A sum of squares for three coupled anharmonic coordinates

(a) A particle in three dimensions has H = −∇² + V with V = x⁴/2 + x²y²/4 + z⁴/4 + xz/2 + 9y² + yz (ħ²/2m = 1). E₀ is its lowest energy. Enclose E₀ between a sum of squares and a Gaussian.
(b) As in (a), with V = 2x⁴ + x²y²/4 + z⁴/4 + xz/2 + 9y² + yz.
(c) As in (a), with V = 9x⁴ + x²y²/4 + z⁴/4 + xz/2 + 9y² + yz.

Bounds are rounded outwards (lower ones down, upper ones up). Gaps and percentages come from the rounded numbers as printed.

(a) For any real vector field W, H = ΣAᵢ†Aᵢ + U with Aᵢ = ∂ᵢ + Wᵢ and U = V + div W − |W|². So E₀ ≥ min U.

W = (x/2, y/2, z/2) has div W = 3/2 and |W|² = x²/4 + y²/4 + z²/4, so
  U = x⁴/2 + x²y²/4 + z⁴/4 − x²/4 + xz/2 + 35y²/4 + yz − z²/4 + 3/2
    = (1/2)(x² − z²/4 − 1/2)² + (7/32)(z² − 10/7)² + x²y²/4 + (1/4)(xz + 1/2)² + (1/4)(x + z/2)² + (35/4)(y + 2z/35)² + 89z²/560 + 97/112
and E₀ ≥ 97/112 > 0.86.

W = (2x/3, 8y/3, z/3) has div W = 11/3 and |W|² = 4x²/9 + 64y²/9 + z²/9, so
  U = x⁴/2 + x²y²/4 + z⁴/4 − 4x²/9 + xz/2 + 17y²/9 + yz − z²/9 + 11/3
    = (1/2)(x² − z²/6 − 11/18)² + (17/72)(z² − 41/51)² + (1/4)(xy − 1/3)² + (1/6)(xz + 1)² + (1/6)(x + y/2 + z/2)² + (133/72)(y + 33z/133)² + 3z²/266 + 1438/459
and E₀ ≥ 1438/459 > 3.13.

Upper bound. Let ψ² be Gaussian with covariance C = [[α, κ, λ], [κ, β, ν], [λ, ν, δ]] and mean 0, so that its kinetic energy is tr C⁻¹/4. Here ⟨V⟩ = 3α²/2 + αβ/4 + κ²/2 + 3δ²/4 + λ/2 + 9β + ν. With α = 1/2, β = 1/6, δ = 1/2, κ = 0, λ = −1/15 and ν = −1/60, E₀ ≤ (897/1762 + 1326/881 + 450/881) + (3/8 + 1/48 + 3/16 − 1/30 + 3/2 − 1/60) = 60238/13215 < 4.56.

So 3.13 ≤ E₀ ≤ 4.56, a gap of 31% of the zero-point energy (4.60). Numerically (uncertified) E₀ ≈ 4.499. On the same scale the lower bounds 0.86 and 3.13 miss it by 79% and 30%, and the upper by 1.3%.

(b) W = (x, y, z) has div W = 3 and |W|² = x² + y² + z², so
  U = 2x⁴ + x²y²/4 + z⁴/4 − x² + xz/2 + 8y² + yz − z² + 3
    = 2(x² − z²/20 − 3/10)² + (49/200)(z² − 18/7)² + x²y²/4 + (1/5)(xz + 3/4)² + (1/5)(x + z/2)² + 8(y + z/16)² + 19z²/160 + 87/80
and E₀ ≥ 87/80 > 1.08.

W = (5x/4, 11y/4, z/2) has div W = 9/2 and |W|² = 25x²/16 + 121y²/16 + z²/4, so
  U = 2x⁴ + x²y²/4 + z⁴/4 − 25x²/16 + xz/2 + 23y²/16 + yz − z²/4 + 9/2
    = 2(x² − z²/16 − 29/64)² + (31/128)(z² − 157/124)² + x²y²/4 + (1/4)(xz + 1/2)² + (1/4)(x + z/2)² + (23/16)(y + 8z/23)² + 5z²/368 + 7219/1984
and E₀ ≥ 7219/1984 > 3.63.

Upper bound. Here ⟨V⟩ = 6α² + αβ/4 + κ²/2 + 3δ²/4 + λ/2 + 9β + ν. With α = 1/4, β = 1/6, δ = 1/2, κ = 0, λ = −1/40 and ν = −1/60, E₀ ≤ (598/595 + 1791/1190 + 60/119) + (3/8 + 1/96 + 3/16 − 1/80 + 3/2 − 1/60) = 1133/224 < 5.06.

So 3.63 ≤ E₀ ≤ 5.06, a gap of 28% of the zero-point energy (5.05). Numerically (uncertified) E₀ ≈ 4.995. On the same scale the lower bounds 1.08 and 3.63 miss it by 78% and 27%, and the upper by 1.3%.

(c) W = (x, y, z) has div W = 3 and |W|² = x² + y² + z², so
  U = 9x⁴ + x²y²/4 + z⁴/4 − x² + xz/2 + 8y² + yz − z² + 3
    = 9(x² − z²/90 − 4/45)² + (56/225)(z² − 137/56)² + x²y²/4 + (1/5)(xz + 1/4)² + (3/5)(x + z/3)² + 8(y + z/16)² + 49z²/480 + 799/560
and E₀ ≥ 799/560 > 1.42.

W = (2x, 8y/3, z/3) has div W = 5 and |W|² = 4x² + 64y²/9 + z²/9, so
  U = 9x⁴ + x²y²/4 + z⁴/4 − 4x² + xz/2 + 17y²/9 + yz − z²/9 + 5
    = 9(x² − z²/54 − 13/54)² + (20/81)(z² − 17/16)² + x²y²/4 + (1/3)(xz + 1/4)² + (1/3)(x + z/2)² + (17/9)(y + 9z/34)² + 2z²/17 + 2407/576
and E₀ ≥ 2407/576 > 4.17.

Upper bound. Here ⟨V⟩ = 27α² + αβ/4 + κ²/2 + 3δ²/4 + λ/2 + 9β + ν. With α = 1/6, β = 1/6, δ = 1/2, κ = 0, λ = 0 and ν = 0, E₀ ≤ (3/2 + 3/2 + 1/2) + (3/4 + 1/144 + 3/16 + 3/2) = 107/18 < 5.95.

So 4.17 ≤ E₀ ≤ 5.95, a gap of 30% of the zero-point energy (5.89). Numerically (uncertified) E₀ ≈ 5.865. On the same scale the lower bounds 1.42 and 4.17 miss it by 75% and 29%, and the upper by 1.4%.